How much do the electrons of Tb²⁹⁺ repel?

Tb²⁹⁺ (krypton-like terbium) has 36 electrons and a fixed nucleus, with H = Σᵢ(−½∇ᵢ² − 65/rᵢ) + W (continuum, nonrelativistic, atomic units), where W sums 1/rᵢⱼ over 630 pairs. Bound ⟨W⟩ and ⟨Σ1/rᵢ⟩ in an exact ground state, of energy E.

Bounds are rounded outwards (lower ones down, upper ones up). The gap and percentages come from the printed numbers.

The Hartree–Fock determinant [Ar] 3d¹⁰ 4s² 4p⁶ ¹S gives E ≤ −10806. So for any number t, a lower bound L on H + tW gives, in the ground state, t⟨W⟩ ≥ L − E ≥ L + 10806. Smearing the 36 electrons to Gaussians of width s lowers their repulsion, and their difference from a screening charge (charges q shaped like exp(−r²/a²)) has a positive Coulomb energy. Dropping that square gives Onsager's inequality W ≥ Σᵢu(rᵢ) − D, with u(r) = maxₛ[Σq erf(r/√(a² + s²))/r − 1/(√(2π)s)] and D = ΣΣqq′/√(π(a² + a′²)). That leaves independent electrons, whose lowest levels we add up. At t = 0, (q, a) = (1.6, 0.022), (6.1, 0.064), (17.4, 0.18), (10.8, 0.43) gives D ≤ 2691.66 (the unrounded sum of self-energies near 46.4, 232, 671, 108 and cross terms near 163, 173, 45.3, 627, 171, 455). At a few radii, with one term for each Gaussian and the smeared electron's self-energy last, adding the terms as rounded:

r | best s | u(r) | screened charge 65 − ru
0.01 | 0.015 | 65 + 104 + 109 + 28 − 27 = 279 | 62.2
0.02 | 0.018 | 54 + 100 + 108 + 28 − 22 = 268 | 59.6
0.05 | 0.027 | 30.6 + 84.3 + 105.2 + 28.2 − 14.8 = 233.5 | 53.3
0.1 | 0.042 | 16.0 + 57.1 + 96.7 + 27.7 − 9.5 = 188.0 | 46.2
0.2 | 0.070 | 8.0 + 30.4 + 74.6 + 26.1 − 5.7 = 133.4 | 38.3
0.5 | 0.18 | 3.20 + 12.20 + 34.61 + 18.81 − 2.22 = 66.60 | 31.7
1 | 0.42 | 1.60 + 6.09 + 17.37 + 10.60 − 0.95 = 34.71 | 30.3

Lower bounds on the filled levels of −½∇² − 65/r + u are 1s² −1847.88, 2s² −332.45, 2p⁶ −319.92, 3s² −103.89, 3p⁶ −98.16, 3d¹⁰ −87.35, 4s² −46.36, 4p⁶ −43.91, so E ≥ −8306.60 − 2691.66 ≥ −10999. That gap, 193 or 1.8% of the upper bound's size, gets divided by t, so t can't be small, while a large t distorts the atom.

The ground state's kinetic energy is |E| (virial theorem), so rescaling it gives the sharper 2|E| − t⟨W⟩ ≤ 2√(|E||L|). As |E| − √(|E||L|) grows with |E| here, 10806 may stand for |E|. The table shows both versions.

t | L | ⟨W⟩, plain | ⟨W⟩, rescaled
−1 | −13732 | ≤ 2926 | ≤ 2751
−0.95 | −13581 | ≤ 2922 | ≤ 2755
−0.7 | −12850 | ≤ 2920 | ≤ 2794
−0.5 | −12291 | ≤ 2970 | ≤ 2875
−0.3 | −11756 | ≤ 3167 | ≤ 3100
−0.15 | −11370 | ≤ 3760 | ≤ 3713
0.15 | −10641 | ≥ 1100 | ≥ 1104
0.3 | −10298 | ≥ 1693 | ≥ 1713
0.5 | −9865 | ≥ 1882 | ≥ 1924
0.7 | −9459 | ≥ 1924 | ≥ 1988
1 | −8914 | ≥ 1892 | ≥ 1982
1.5 | −8241 | ≥ 1710 | ≥ 1825

At t = −1, the repulsion is gone, and L = −65²(2/2 + 8/8 + 18/18 + 8/32). Hence ⟨W⟩ ≤ 2(10806 − √(10806 × 13732))/(−1) ≤ 2751.

At t = 0.7, with u and D multiplied by 1.7, (q, a) = (1.9, 0.024), (6.4, 0.073), (16.9, 0.22), (10.7, 0.66) gives 1.7D ≤ 3713.10 (the unrounded sum of self-energies near 102, 381, 880, 118 and cross terms near 304, 278, 59.0, 895, 198, 499) and, per electron, the lower bounds 1s² −1714.68, 2s² −236.61, 2p⁶ −218.30, 3s² −40.72, 3p⁶ −33.58, 3d¹⁰ −20.15, 4s² −7.54, 4p⁶ −5.58, so H + tW ≥ −5745.36 − 3713.10 ≥ −9459. Hence ⟨W⟩ ≥ 2(10806 − √(10806 × 9459))/0.7 ≥ 1988.

So 1988 ≤ ⟨W⟩ ≤ 2751, around the determinant's 2581. The width is 30% of that value and 4.0 times the energy gap, and rescaling removed 23% of the plain interval. The virial theorem also gives 65⟨Σ1/rᵢ⟩ = ⟨W⟩ + 2|E|, so ⟨Σ1/rᵢ⟩ is between (1988 + 21612)/65 ≥ 363 and (2751 + 21998)/65 ≤ 381. The determinant has 2 × 64.5 + 2 × 15.0 + 6 × 15.0 + 2 × 5.8 + 6 × 5.7 + 10 × 5.6 + 2 × 2.7 + 6 × 2.7 ≈ 372, subshell by subshell. The ratio of repulsion to nuclear attraction, ⟨W⟩/(⟨W⟩ + 2|E|), lies between 0.082 and 0.113.